Certified bond orders and spin densities of a C₁₀H₁₀ cation with one octagon in the Hubbard model

The neutral parent is C₁₀H₁₀, with the SMILES C=C1C=CC=CC=CC1=C. Its 10 carbons, numbered in that order, have one π orbital each, and the 10 bonds are 1–2–…–10 and 2–9. The Hamiltonian is H = −t Σ hᵢⱼ + U Σ nᵢ↑nᵢ↓, where hᵢⱼ = Σσ (c†ᵢσ cⱼσ + h.c.) hops along a bond. Here t = 1 and U = 3, so energies are in units of t.

Consider the lowest state of this finite lattice model with nine π electrons and total spin S = Sᶻ = 1/2, or the equal mixture if there are several. We bound its expectation values of 12 local operators X, such as h₁₂, Sᶻ₃, n₁↑n₁↓ and S₁·S₂. A bond's order is ⟨hᵢⱼ⟩/2.

Bounds are rounded outwards (lower ones down, upper ones up, after a tiny safety margin that can shift even round values). Ratios and percentages come from the printed numbers.

The Hückel levels are ±2.170, ±1.618, ±1.481, ±0.618 and ±0.311, so nine free electrons leave an open shell, with one in the orbital at −0.311. Atom by atom, the frontier orbital is (0.35, 0.11, −0.43, −0.24, 0.35, 0.35, −0.24, −0.43, 0.11, 0.35) at −0.311. A Lanczos vector of spin 1/2 over 52,920 determinants shows that the lowest doublet has ⟨H⟩ ≤ −7.6278, against −6.5185 for the best determinant found, a correlation energy of 1.1093. So that doublet's ⟨X⟩ lies between the least and greatest values over all moments that obey its ceiling on ⟨H⟩, make ⟨A†B⟩ a positive semidefinite matrix, and have ⟨A†Z⟩ = 0 for Z = Σnᵢ − 9 and the total Sᶻ − 1/2 and S⁺. They are also invariant under the symmetry (1↔10, 2↔9, 3↔8, 4↔7, 5↔6). A and B run over 1, cᵢσ, nᵢ, nᵢ↑nᵢ↓, cᵢ↑cᵢ↓ and the spins Sᵢ and the families below, together with adjoints, spin-rotated images and i ↔ j.

level | added | moments | ⟨H⟩ ≥ | room under the ceiling | room/correlation energy | seconds for all X
1 | nᵢ↓cᵢ↑ on the 10 atoms | 465 | −8.5404 | 0.9126 | 82% | 3.6
2 | Sᶻᵢcⱼ↑ + S⁻ᵢcⱼ↓ on the 10 bonds | 979 | −8.1069 | 0.4791 | 43% | 21
3 | nᵢcⱼ↑ on the 10 bonds | 1763 | −8.0527 | 0.4249 | 38% | 78
4 | stationarity conditions, ⟨[H, A†B]⟩ = 0, true of any eigenstate, for A and B of the form cᵢ↑ or nᵢ↓cᵢ↑ | 1884 | −8.0465 | 0.4187 | 38% | 110

Each end of each interval on ⟨X⟩ has its own verified certificate.

X | free electrons | level 1 | level 2 | level 3 | level 4 | symmetry-averaged trial state
h₁₂ | 1.556 | [0.22, 1.84] | [0.49, 1.72] | [0.516, 1.688] | [0.615, 1.614] | 1.312
h₂₃ | 0.999 | [0.05, 1.65] | [0.31, 1.50] | [0.370, 1.473] | [0.453, 1.356] | 0.893
h₂₉ | 0.675 | [−0.42, 1.68] | [−0.11, 1.49] | [−0.043, 1.458] | [0.144, 1.267] | 0.634
h₃₄ | 1.310 | [0.20, 1.79] | [0.50, 1.64] | [0.547, 1.597] | [0.632, 1.536] | 1.165
h₄₅ | 1.232 | [0.13, 1.78] | [0.42, 1.64] | [0.476, 1.604] | [0.552, 1.521] | 1.108
h₁₂ − h₂₉ | 0.881 | [−1.19, 1.91] | [−0.78, 1.56] | [−0.740, 1.484] | [−0.507, 1.236] | 0.678
Sᶻ₂ | 0.006 | [−0.24, 0.33] | [−0.22, 0.27] | [−0.215, 0.244] | [−0.184, 0.181] | −0.022
Sᶻ₃ | 0.091 | [−0.24, 0.35] | [−0.23, 0.33] | [−0.216, 0.325] | [−0.186, 0.295] | 0.126
n₁↑n₁↓ | 0.188 | [−0.01, 0.30] | [−0.01, 0.23] | [0.000, 0.214] | [0.016, 0.165] | 0.078
n₂↑n₂↓ | 0.244 | [−0.01, 0.36] | [0.01, 0.28] | [0.019, 0.272] | [0.048, 0.216] | 0.133
S₁·S₂ | −0.226 | [−0.71, 0.71] | [−0.58, 0.00] | [−0.566, −0.016] | [−0.503, −0.022] | −0.379
S₂·S₉ | −0.043 | [−0.69, 0.69] | [−0.48, 0.16] | [−0.453, 0.147] | [−0.432, 0.136] | −0.071

Level 4 proves that the interaction lowers ⟨n₁↑n₁↓⟩. No level proves that bond 1–2 has a higher order than 2–9, that the interaction lowers ⟨S₁·S₂⟩ or that the spin density on atom 2 is negative, as in the trial state. Subtracting level 4's intervals of h₁₂ and h₂₉ would give [−0.652, 1.470], 1.22 times as wide as bounding the difference itself. Stationarity narrows the intervals by 5% for S₂·S₉ up to 34% for n₂↑n₂↓.

A worse trial state raises the ceiling. At level 3 the interval for h₂₉ then grows like this:

ceiling raised by | room | interval | width/√room
0 | 0.4249 | [−0.043, 1.458] | 2.3
0.4 | 0.8249 | [−0.373, 1.666] | 2.2
1 | 1.4249 | [−0.734, 1.846] | 2.2
6 | 6.4249 | [−1.985, 2.001] | 1.6

From the first row to the third, the width goes as the room to the power 0.45, near the ½ expected if the least energy at fixed ⟨X⟩ is quadratic in ⟨X⟩.